XY square pyramid of five spins with a mode that reaches three spins

With Pauli matrices X, Y, Z, and no cut-off on the quanta, whose energy is the unit,
H = h + a†a + gV(a + a†), g = 0.6,
h = X₁X₂ + Y₁Y₂ + X₁X₃ + Y₁Y₃ + X₁X₄ + Y₁Y₄ + X₁X₅ + Y₁Y₅ + X₂X₃ + Y₂Y₃ + X₂X₅ + Y₂Y₅ + X₃X₄ + Y₃Y₄ + X₄X₅ + Y₄Y₅,
V = X₂ + X₃ + X₄.
Enclose the lowest energy E.

Bounds are rounded outwards (lower ones down, upper ones up). Gaps come from the printed numbers.

h has the lowest level −5.746. With |A|² = A†A, dropping |a + gV|² leaves h − 0.36V² ≥ −6.843, where
V² = 3 + 2(X₂X₃ + X₂X₄ + X₃X₄).
The bound ignores the commutators
C = [h, V] = −2i(Y₁Z₂ + Y₁Z₃ + Y₁Z₄ + Y₂Z₃ + Z₂Y₃ + Z₂Y₅ + Y₃Z₄ + Z₃Y₄ + Z₄Y₅),
D = [V, C] = −4(Y₁Y₂ + Y₁Y₃ + Y₁Y₄ + Y₂Y₅ + Y₄Y₅) − 8(Y₂Y₃ − Z₂Z₃ + Y₃Y₄ − Z₃Z₄),
C†C = 36 + 8(Y₁Y₂ + Y₁Y₄ + X₂X₃ + Z₂Z₃ + Y₂Y₄ + X₃X₄ + Z₃Z₄) + 16(Y₁Y₃ + Y₁Y₅ + Y₃Y₅) + 24Z₂Z₄ + 8(Y₁Y₂Z₃Z₄ + Y₁Z₂Z₃Y₄ + Y₁Z₂Z₃Y₅ + Y₁Z₃Z₄Y₅ + Y₂Z₃Z₄Y₅ + Z₂Z₃Y₄Y₅) + 16(Y₁Z₂Y₃Z₄ + Y₁Z₂Z₄Y₅ + Z₂Y₃Z₄Y₅).

Eigenstates have ⟨[H, Va]⟩ = ⟨(C − V)a − gV²⟩ = 0. Adding cg times this and its adjoint turns the square into |a + g(1 − c)V − gcC|², and leaves h − g²[(1 + c²)V² − c(1 − c)D + c²C†C]. Its lowest level, a lower bound on E for any c, is at least −6.715 at c = 0.03, −6.660 at 0.05, −6.611 at 0.1, −6.691 at 0.15 and −6.930 at 0.2 (near the best of eleven values tried, 8 ms in all). For c = 0.1 the operator is
h − 0.3636V² + 0.0324D − 0.0036C†C = −1.2204 + X₁X₂ + X₁X₃ + X₁X₄ + X₁X₅ + X₂X₅ + X₄X₅ + 0.8416(Y₁Y₂ + Y₁Y₄) + 0.8128Y₁Y₃ + 0.9424Y₁Y₅ + 0.244(X₂X₃ + X₃X₄) + 0.7408(Y₂Y₃ + Y₃Y₄) + 0.2304(Z₂Z₃ + Z₃Z₄) − 0.7272X₂X₄ − 0.0288Y₂Y₄ − 0.0864Z₂Z₄ + 0.8704(Y₂Y₅ + Y₄Y₅) − 0.0576Y₃Y₅ − 0.0288(Y₁Y₂Z₃Z₄ + Y₁Z₂Z₃Y₄ + Y₁Z₂Z₃Y₅ + Y₁Z₃Z₄Y₅ + Y₂Z₃Z₄Y₅ + Z₂Z₃Y₄Y₅) − 0.0576(Y₁Z₂Y₃Z₄ + Y₁Z₂Z₄Y₅ + Z₂Y₃Z₄Y₅).

The adiabatic bound works with the coordinate q = (a + a†)/2 instead. The zero-point energy of an oscillator of frequency κ gives a†a ≥ (1 − κ²)q² − (1 − κ)/2, and what is left can be minimized at each q. The lowest level of h + 1.2qV is concave in q, so it lies above its chords, and its slope is at most 3.6 in size. At q = 0, ±0.4, …, ±2.4 it is at least −5.746, −6.119, −6.846, −7.792, −8.923, −10.167, −11.474. With κ = 0.1 the worst piece is −4.399 − 2.8275q + 0.99q² − 0.45, at q ≈ 1.428, so E ≥ −6.868. A finer and wider grid gives −6.851 at κ = 0.1, and a coherent state at q = 1.4 gives E ≤ −6.378.

Ritz gives −5.960 with 1 quantum, −6.147 with 2, −6.370 with 4 and −6.4735 with 8. From below, E ≥ x if every 32×32 pivot Fₙ = h + n − x − (n + 1)g²VFₙ₊₁⁻¹V is positive, where a completed square shows Fₙ ≥ n/2 for large n. With that and Ritz at 26 quanta, E is in [−6.4768769, −6.4768768] (40 ms). Relative to the shift from h's level (≈ 0.731) the gaps are 50% (square), 18% (commutator) and 51% (adiabatic).

uncertified means | h | V² | D | C†C
lowest level at c = 0 | −4.74 | 5.84 | 14.41 | 40.54
at c = 0.1 | −4.62 | 5.98 | 9.85 | 37.37
Ritz state, with ⟨a†a⟩ ≈ 1.8 | −4.49 | 6.13 | 10.19 | 39.03

As g varies, with the lower bounds on the left:
g | square | commutator (c) | adiabatic (κ) | E | coherent state
0.15 | −5.777 | −5.764 (0.1) | −5.792 (0.92) | [−5.757, −5.756] | −5.746
0.3 | −5.871 | −5.822 (0.1) | −5.939 (0.65) | [−5.795, −5.794] | −5.747
0.45 | −6.080 | −5.969 (0.1) | −6.219 (0.4) | [−5.911, −5.910] | −5.837
0.6 | −6.843 | −6.611 (0.1) | −6.851 (0.1) | [−6.477, −6.476] | −6.378
0.9 | −10.153 | −9.939 (0.05) | −10.346 (0.05) | [−9.869, −9.868] | −9.853
1.2 | −15.522 | −15.374 (0.03) | −15.833 (0) | [−15.337, −15.336] | −15.328